Confining the equilibrium size of ²Σ⁺ in three electrons on charges 1, 1/2, 1 and 1/2 (line)

Three electrons move in the continuum around fixed point charges: X(1), X(2), X(3) and X(4) lie on a line in that order, with spacing R. In atomic units Ĥ = h₁ + h₂ + h₃ + 1/r₁₂ + 1/r₁₃ + 1/r₂₃ + C/R, with h = −∇²/2 − 1/r_X(1) − (1/2)/r_X(2) − 1/r_X(3) − (1/2)/r_X(4). Here C/R is the centres' exact repulsion, so C is 3·(1/2)/1 + (1/4)/2 + 1/2 + (1/2)/3 ≈ 2.292. The point group is C∞v, of whose rotations about the z axis only multiples of 45° are used to sort the states. E(R) is the lowest level in ²Σ⁺ (totally symmetric). Where is its minimum, with the shape held fixed?

Bounds are rounded outwards (lower ones down, upper ones up), C is rounded down in the bound for small R, and each chord's constant term comes from its rounded slope. Gaps and percentages come from the printed numbers, and the gaps are rounded up.

At each size, h is replaced by certified lower bounds on its levels, and 1/r₁₂ by the smaller (Q r₁₂ Q)⁻¹ on a set Q of orbital pairs. That is Bazley's lower bound on E, and it also gives a ρ below the next level. A normalized ψ of K correlated Gaussians gives the upper bound λ, with residual r = (Ĥ − λ)ψ. For a shift c that makes Ĥ + c positive, (Ĥ − E)(Ĥ − ρ)/(Ĥ + c) ≥ 0. This weighted form of Temple's inequality puts E within the gap μ(ρ + c)/(ρ − λ) of λ, for a certified μ ≥ ⟨r|(Ĥ + c)⁻¹|r⟩, rounded up far enough to cover the rounding of λ. An uncertified scan with a small basis locates the well and guides the choice of sizes. At R = 1.8, where ρ = −1.228 and c = 5.077:

K | λ | weighted gap
16 | −1.348 | 0.0335·3.849/0.120 ≤ 1.075
32 | −1.360 | 0.0143·3.849/0.132 ≤ 0.417
64 | −1.365 | 0.00555·3.849/0.137 ≤ 0.156
128 | −1.3677 | 0.00165·3.849/0.1397 ≤ 0.0455
256 | −1.3682 | 0.000419·3.849/0.1402 ≤ 0.0116

The well's lowest upper bound is U = −1.3682, at R = 1.8. Other sizes, each with its own c, can do with fewer Gaussians where they lie well above that:

R | Bazley | ρ | K | λ | weighted gap | best lower bound L | seconds
0.5 | −0.0828 | −0.084 | 16 | 0.032 | no bound | −0.0828 | 22
1.1 | −1.2848 | −1.120 | 256 | −1.2428 | 0.000485·5.297/0.1228 ≤ 0.0210 | −1.2638 | 180
1.45 | −1.3844 | −1.187 | 256 | −1.3486 | 0.000426·4.833/0.1616 ≤ 0.0128 | −1.3614 | 160
1.8 | −1.3921 | −1.228 | 256 | −1.3682 | 0.000419·3.849/0.1402 ≤ 0.0116 | −1.3798 | 160
2.35 | −1.3662 | −1.256 | 256 | −1.3475 | 0.000346·3.699/0.0915 ≤ 0.0140 | −1.3615 | 170
3 | −1.3240 | −1.243 | 256 | −1.3071 | 0.000268·3.714/0.0641 ≤ 0.0156 | −1.3227 | 160
4.8 | −1.2367 | −1.188 | 64 | −1.219 | 0.00216·3.845/0.031 ≤ 0.268 | −1.2367 | 22
9 | −1.2091 | −1.210 | 64 | −1.142 | no bound | −1.2091 | 38

Scaling lengths by R turns R²Ĥ into a kinetic energy plus R times a fixed potential, so R²E is concave and lies above its chords. Between sizes a and b, R²(E − U) is therefore at least its own chord less |U|(R − a)(b − R). Give each size with L > U the reach w = R√((L − U)/|U|), rounded down. By Cauchy–Schwarz, E stays above U between two sizes whose reaches add up to more than the step between them:

R | L − U | w | w + next w, against the step
0.5 | 1.2854 | 0.484 | 0.787 > 0.6
1.1 | 0.1044 | 0.303 | 0.405 > 0.35
1.45 | 0.0068 | 0.102 | —
1.8 | −0.0116 | no reach | —
2.35 | 0.0067 | 0.164 | 0.711 > 0.65
3 | 0.0455 | 0.547 | 2.027 > 1.8
4.8 | 0.1315 | 1.48 | 4.54 > 4.2
9 | 0.1591 | 3.06 | —

For small R, uniting the centres and dropping the electrons' repulsion (each at least a 1s level, charge 3) gives E ≥ −13.5 + 2.2916/R, which is at least 9.41 up to R = 0.1. Its reach there is 0.28, and 0.764 > 0.4 joins it to R = 0.5. Over R ≤ 9, then, E is lowest between R = 1.45 and 2.35 (±24%), which proves a local minimum. The chords there, rounded down to R²E ≥ 3.8002 − 4.5949R and 5.5059 − 5.5425R, keep E above −1.389 and −1.395, so that minimum is in [−1.395, −1.3682]. Reaching R = 9 from there costs at least 0.1591. The minimum is between 0.2432 and 0.270 below separated centres with one 1s electron on a charge 1, one 1s electron on another charge 1 and one 1s electron on a charge 1/2 (−1/2 − 1/2 − 1/8 = −1.125), a depth known to ±5.2%. Other ways of breaking up, or of changing shape, may lie lower. Bazley's bounds alone first exceed U at R = 1.1 and 2.35, going outwards.